Four bosons in a quartic double well, in one dimension

Four bosons (ħ = m = 1) move in the continuum on the whole line, in the potential v(x) = 0.25x⁴ − 2x². They have the Gaussian repulsion w(r) = 2 exp(−r²). E is the lowest level, and E′ the second level.

Bounds, including those on v, orbital energies and Onsager's cost, are rounded outwards (lower ones down, upper ones up). Tabulated gaps and the percentage recovered come from the printed numbers.

Cutting the line at ±5 with Neumann conditions can only lower E, and v ≥ 106.250 outside. With one, two, three or four particles out there, their repulsion dropped and the rest bounded as below, the energy is at least −6.574 + 106.250 = 99.676, −5.312 + 2 × 106.250 = 207.188, −2.662 + 3 × 106.250 = 316.088 or 4 × 106.250 = 425.000. So a lower bound for |x| < 5 holds on the whole line, up to 99.676.

Inside the cuts, orbitals 1 to 6 have energies of at least −2.662, −2.652, −0.511, −0.181, 1.169, 2.364. Dropping w gives E ≥ −4 × 2.662 = −10.648.

Onsager: w is positive definite, so the four particles with countercharges 0.7, 1, 1 and 0.7 at −2.25, −1.5, 1.5 and 2.25 have energy ≥ 0, self-terms included. In place of their repulsion, v gains 0.7w(|x + 2.25|) + w(|x + 1.5|) + w(|x − 1.5|) + 0.7w(|x − 2.25|), at a cost of ½(4 + 0.7² + 1² + 1² + 0.7²)w(0) + 1.4w(0.75) + w(3) + 1.4w(3.75) + 0.49w(4.5) ≤ 8.576. The new levels inside the cuts give E ≥ −4 × 0.158 − 8.576 = −9.208, recovering 50% of w's effect (about 2.87).

A preliminary trial state gives E ≤ −7.77. Bazley's inequality w ≥ P[P(w + c)⁻¹P]⁻¹P − c holds for any projection P and shift c > 0. If P keeps the orbital products with energy under the cutoff −7.77 + 6c, all others stay at or above −7.77, and a finite matrix gives the bound. Projected singly, the pairs in the orbitals (1,1,1,1), even or odd under exchange, would trade means for harmonic means:
pair | number | ⟨w⟩ | 1/⟨1/(w + 0.2)⟩ − 0.2
(1,1) even | 6 | 0.739 | 0.150
First order is about −10.648 + 6 × 0.739 ≈ −6.214. The cutoff −6.57 keeps 17 states and gives −8.168. The best trial state's main configurations in the first eight orbitals have these uncertified weights.
orbitals | energy | in that matrix's lowest state | in the best trial state
(1,1,1,1) | −4 × 2.662 = −10.648 | 0.4161 | 0.3997
(2,2,2,2) | −4 × 2.652 = −10.608 | 0.3235 | 0.3238
(1,1,2,2) | −2 × 2.662 − 2 × 2.652 = −10.628 | 0.2453 | 0.2405
(1,1,1,3) | −3 × 2.662 − 0.511 = −8.497 | 0.0075 | 0.0062
(1,2,3,4) | −2.662 − 2.652 − 0.511 − 0.181 = −6.006 | left out | 0.0056
(1,1,1,5) | −3 × 2.662 + 1.169 = −6.817 | 0.0014 | 0.0043
(2,2,2,6) | −3 × 2.652 + 2.364 = −5.592 | left out | 0.0034
all others | – | 0.0062 | 0.0165

Rayleigh–Ritz with walls at ±5 gives upper bounds, and gaps are relative to w's effect, 2.87.
c | cutoff | Neumann states | lower | upper | gap | time
0.2 | −6.57 | 17 | −8.17 | −7.68 | 17% | 90 ms
0.7 | −3.57 | 44 | −7.812 | −7.767 | 1.6% | 70 ms
1.5 | 1.23 | 132 | −7.7782 | −7.7740 | 0.15% | 90 ms
3 | 10.23 | 472 | −7.774890 | −7.774845 | 0.0016% | 0.24 s
5 | 22.23 | 1334 | −7.774863 | −7.774851 | 0.00042% | 1.9 s
At the fixed cutoff 10.23, c = 0.15 gives −7.775169, c = 1.5 gives −7.774916, c = 3 gives −7.774890 and c = 3.3 gives only the omitted states' 10.23 − 6 × 3.3 = −9.57. Altogether −7.774863 ≤ E ≤ −7.774851. Even without w, the enclosures of the orbital energies would leave a gap of 1.1×10⁻⁵.

The same method encloses the other states.
state | bound without w (inside the cuts) | main orbitals and weight | lower | upper | minus E
second level | −10.638 | (1,1,1,2), 41% | −6.533719 | −6.533706 | [1.241132, 1.241157]
third level | −10.628 | (2,2,2,2), 48% | −6.518436 | −6.518423 | [1.256415, 1.256440]

Other repulsions give:
w | E | E′ − E
0.2 exp(−r²) | [−10.33227, −10.33224] | [0.14904, 0.14910]
0.5 exp(−r²) | [−9.89049, −9.89044] | [0.36215, 0.36224]
exp(−r²) | [−9.16769, −9.16761] | [0.69789, 0.69804]
3 exp(−r²) | [−6.46725, −6.46718] | [1.44346, 1.44364]